Casimir inequalities for a spin-½ Heisenberg strip with four sites, one triangle and one pendant spin per cell

Each cell n ∈ ℤ has spins aₙ, bₙ, cₙ and dₙ of length ½ (ħ = 1), and

H = Σₙ [3 (aₙ·bₙ + aₙ·dₙ + dₙ·aₙ₊₁) + 2 (bₙ·cₙ + dₙ·dₙ₊₁)].

Bound the ground-state energy per cell, e, in exact rationals by adding angular momenta.

Bounds and percentage ranges are rounded outwards (lower ends down, upper ends up). The gap and percentages come from the printed bounds.

Averaged over n, let x = ⟨aₙ·bₙ⟩, y = ⟨aₙ·dₙ + dₙ·aₙ₊₁⟩/2, z = ⟨bₙ·cₙ⟩ and u = ⟨dₙ·dₙ₊₁⟩, so that e = 3x + 6y + 2z + 2u. A block here is two groups of spins, with one coupling inside each and one between them. The pairs in a group of total length A add up to [A(A + 1) − Σs(s + 1)]/2, and groups of lengths A ≥ B have a scalar product in [−B(A + 1), AB]. A block's lowest level, averaged over its images under the lattice's symmetries, is a linear inequality on the means, and a linear program combines these.

Single bonds give x ≥ −3/4, y ≥ −3/4, z ≥ −3/4 and u ≥ −3/4, so e ≥ −9/4 − 9/2 − 3/2 − 3/2 = −39/4 = −9.75.

Blocks of three spins:
- a₂·(d₁ + b₂) ≥ −½×(1 + 1), so x + y ≥ −1 (the last optimum had −3/2).
- b₁·(a₁ + c₁) ≥ −½×(1 + 1), so x + z ≥ −1 (was −3/2).
- d₁·(a₁ + a₂) ≥ −½×(1 + 1), so y ≥ −1/2 (was −3/4).
- (d₁ + a₂ + d₂)² ≥ 3/4 (spin ½ or more) puts its three pairs' sum at or above (3/4 − 3×3/4)/2, so 2y + u ≥ −3/4 (was −9/4).
Then e = (x + y) + 2(x + z) + y + 2(2y + u) ≥ −1 − 2 − 1/2 − 3/2 = −5. An optimal point is x = −1/2, y = −1/2, z = −1/2, u = 1/4.

Blocks of four spins:
- a₂·(d₁ + b₂ + d₂) ≥ −½×(3/2 + 1), so x + 2y ≥ −5/4 (was −3/2).
Then e = (x + 2y) + 2(x + z) + 2(2y + u) ≥ −5/4 − 2 − 3/2 = −19/4 = −4.75. An optimal point is x = −3/4, y = −1/4, z = −1/4, u = −1/4. Such blocks of five or six gain nothing in x, y, z and u alone.

All two-group blocks of up to six among nine consecutive spins (ordered a₁, b₁, c₁, d₁, a₂, …), with 23 unknowns, stay at −19/4.

From above, take products of blocks in which two groups at full length are coupled to their least total spin. The projection theorem gives the moments, and a bond between blocks has their product. Periods of 1 and 2 cells were searched.
- Single spins, repeated every cell: point a₁, c₁ up and b₁, d₁ down. Then x = −1/4, y = −1/4, z = −1/4 and u = 1/4, so e ≤ −9/4 = −2.25.
- Pairs, repeated every cell: couple b₁ with c₁ to a singlet, so that ⟨b₁·c₁⟩ = −3/4; likewise d₁ with a₂. Then x = 0, y = (−3/4 + 0)/2 = −3/8, z = −3/4 and u = 0, so e ≤ −15/4 = −3.75.
- Up to five spins, repeated every cell: couple a₁ + c₁ (spin 1) with b₁ + d₁ (spin 1) to a singlet, so that, for example, ⟨a₁·b₁⟩ = −1/2. Then x = −1/2, y = (0 − 1/2)/2 = −1/4, z = −1/2 and u = 0, so e ≤ −4.

Numerically, weighted clusters of 13 spins certify e ≥ −4.318 (0.4 s for the best cluster tried), and a matrix-product state of bond dimension 32 certifies e ≤ −4.286 (1 s). The gap between the rational bounds −19/4 and −4 is 0.750, about 17% of |e| ≈ 4.286. By the numerical bounds, the rational lower bound's own error is 57 to 62% of that gap.

The matrix-product state has x = −0.322, y = −0.380, z = −0.626 and u = 0.106 (uncertified). Its excess over −19/4 is the sum of each inequality's slack times its multiplier:

inequality | slack | multiplier | product
x + 2y ≥ −5/4 | 0.168 | 1 | 0.168
x + z ≥ −1 | 0.052 | 2 | 0.104
2y + u ≥ −3/4 | 0.096 | 2 | 0.192

These products, from the rounded means, add up to 0.464.

With coupling J on the z and u bonds, e = 3x + 6y + Jz + Ju. Other blocks then matter too:
- d₂·(d₁ + d₃) ≥ −½×(1 + 1), so u ≥ −1/2.

J | optimal x, y, z, u | e ≥
0 to 3 | −3/4, −1/4, −1/4, −1/4 | −15/4 − (1/2)J
3 to 12 | −1/4, −1/8, −3/4, −1/2 | −3/2 − (5/4)J